Bounds on the magnetization of the t–J model on the triangular necklace at n = 2/3

Spin-½ electrons move on an infinite one-dimensional lattice with sites A, B and C in each cell, and the operators c are projected so that no site is doubly occupied. Each cell's bonds, with the far end's cell offset in brackets, are of three types:
  α (in triangles): A–B, A–C, with t = −1, J = 1
  β (in triangles): B–C, with t = −1, J = 1
  γ (backbone): A–A(1), with t = −0.5, J = 0.25
Coordination numbers are 4 for A, and 2 for B and C.

  H = Σ_bonds [−t T_ij + J(S_i·S_j − (1/4) n_i n_j)],

with T_ij = Σ_σ (c†_iσ c_jσ + h.c.), n_i = n_i↑ + n_i↓ and S_i the spin at i. There are n = 2/3 electrons per site, or 2 per cell. Let m be twice the total Sᶻ per site, and e(m) the lowest energy per site at that m. How large can m be in a ground state, with and without a field term −b m?

Bounds are rounded outwards (lower ones down, upper ones up), the lines' intercepts down and trial values Φ up. Percentages come from the printed numbers, and the percentage of saturation is rounded up.

Lower bounds come from Anderson's argument. In a symmetry-averaged state equivalent terms have equal means, so one cell of H − μ Σ n_i − 2bSᶻ has the same mean as any cluster operator h with the same total coefficient for each type of term. That mean is at least the lowest level of h over all particle numbers. The equivalent sites are B ~ C. The coefficients are optimized on the sites A0 A1 B1 C1 A2, and then on A0 B0 C0 A1 B1 C1 A2 B2 C2 A3, there with T_ij and S_i·S_j allowed on further pairs, in 31 s a point. Sites are named by position, so B1 is site B of cell 1. Upper bounds are from matrix-product states of bond dimension up to 56. The gap between the two is given relative to the energy 0.5942 that the lowest trial state gains over uncorrelated sites, filled at random. These have energy −0.1204.

At m = 1/6, with sites numbered from 1 as listed, the coefficients on five sites, at μ = −0.08 and b = 0, round to
  h = 2(T_23 + T_24)/2 + T_34 + 0.5(T_12 + T_25)/2 + 2(S_2·S_3 + S_2·S_4)/2 + S_3·S_4 + 0.25(S_1·S_2 + S_2·S_5)/2 − 0.5(n_2 n_3 + n_2 n_4)/2 − 0.25 n_3 n_4 − 0.0625(n_1 n_2 + n_2 n_5)/2 − 0.08(n_1 + n_5)/2 + 0.16 n_2 + 0.16(n_3 + n_4)/2.
With 0, 1, 2, … electrons the lowest levels are about 0.00, −0.96, −1.89, −2.040, −2.042, −1.45. The proved minimum gives e ≥ [−2.0425 − 0.08 × 2]/3 ≥ −0.7342. A separate certificate, not shown, has less rounded coefficients, and its own minimum over all particle numbers gives −0.7337.

At m = 1/2, the coefficients on five sites, at μ = −0.04 and b = 0.18, round to
  h = 2(T_23 + T_24)/2 + T_34 + 0.5(T_12 + T_25)/2 + 2(S_2·S_3 + S_2·S_4)/2 + S_3·S_4 + 0.25(S_1·S_2 + S_2·S_5)/2 − 0.5(n_2 n_3 + n_2 n_4)/2 − 0.25 n_3 n_4 − 0.0625(n_1 n_2 + n_2 n_5)/2 + 0.02(n_1 + n_5)/2 + 0.02 n_2 + 0.08(n_3 + n_4)/2 − 0.23(Sᶻ_1 + Sᶻ_5)/2 − 0.13 Sᶻ_2 − 0.72(Sᶻ_3 + Sᶻ_4)/2.
The levels are about 0.00, −1.15, −2.292, −2.340, −2.338, −1.82. The proved minimum gives e ≥ [−2.3397 − 0.04 × 2 + 0.18 × 1.5]/3 ≥ −0.7166. A separate certificate with less rounded coefficients gives −0.7161.

The table's other lower bounds, including all those on 10 sites, come from separate certificates that are not shown. Unless stated otherwise, what follows uses the better lower bound in each row. Full polarization is m = 2/3. Each certificate holds at every m, as a line of slope b below e(m).
m | lower bound, 5 sites | lower bound, 10 sites | upper bound | gap | the better bound's line
0 | −0.7337 | −0.7189 | −0.7145 | 0.74% | −0.7189
1/6 | −0.7337 | −0.7189 | −0.7145 | 0.74% | −0.7189
2/9 | −0.7337 | −0.7189 | −0.7146 | 0.72% | −0.7189
1/3 | −0.7330 | −0.7189 | −0.7146 | 0.72% | −0.7216 + 0.008m
4/9 | −0.7256 | −0.7124 | −0.7092 | 0.54% | −0.756 + 0.098m
1/2 | −0.7161 | −0.7057 | −0.7031 | 0.44% | −0.7847 + 0.158m
2/3 | −0.6804 | −0.6791 | −0.6788 | 0.050% | –
At full polarization any large enough b will do, so no line is listed.

Without a field, no line may lie above a trial energy at the ground state's m. Here the state with m = 2/9 reaches −0.7146, so m ≤ (−0.7146 + 0.7560)/0.098 ≤ 0.43. That is 65% of saturation at most. By convexity and spin reversal e(0) is the minimum, so full polarization costs at least −0.6791 + 0.7146 = 0.0355 and at most −0.6788 + 0.7189 = 0.0401 per site. To beat the state with m = 1/2, saturation needs b ≥ (−0.6791 + 0.7031)/(1/6) ≥ 0.144.

In a field, m minimizes e − bm. A line a + sm and a trial value Φ of e − bm then require a + (s − b)m ≤ Φ.
  At b = 0.04 the state with m = 1/3 reaches −0.7279, so m ≥ (−0.7279 + 0.7189)/(0 − 0.04) ≥ 0.22 and m ≤ (−0.7279 + 0.7847)/(0.158 − 0.04) ≤ 0.49.
  At b = 0.06 the state with m = 4/9 reaches −0.7358, so m ≥ (−0.7358 + 0.7189)/(0 − 0.06) ≥ 0.28 and m ≤ (−0.7358 + 0.7847)/(0.158 − 0.06) ≤ 0.50.
  At b = 0.1 the state with m = 4/9 reaches −0.7536, so m ≥ (−0.7536 + 0.7216)/(0.008 − 0.1) ≥ 0.34 and m ≤ (−0.7536 + 0.7847)/(0.158 − 0.1) ≤ 0.54.
  At b = 0.12 the state with m = 1/2 reaches −0.7631, so m ≥ (−0.7631 + 0.7216)/(0.008 − 0.12) ≥ 0.37 and m ≤ (−0.7631 + 0.7847)/(0.158 − 0.12) ≤ 0.57.

Convexity also brackets the field that holds a given m between chords (lower limits under 0.01 are left out):
  m = 1/6: b ≤ (−0.7146 + 0.7189)/(1/6) ≤ 0.03
  m = 2/9: b ≤ (−0.7146 + 0.7189)/(1/9) ≤ 0.04
  m = 1/3: b ≤ (−0.7092 + 0.7189)/(1/9) ≤ 0.09
  m = 4/9: b ≥ (−0.7124 + 0.7146)/(1/9) ≥ 0.01 and b ≤ (−0.6788 + 0.7124)/(2/9) ≤ 0.16
  m = 1/2: b ≥ (−0.7057 + 0.7092)/(1/18) ≥ 0.06 and b ≤ (−0.6788 + 0.7057)/(1/6) ≤ 0.17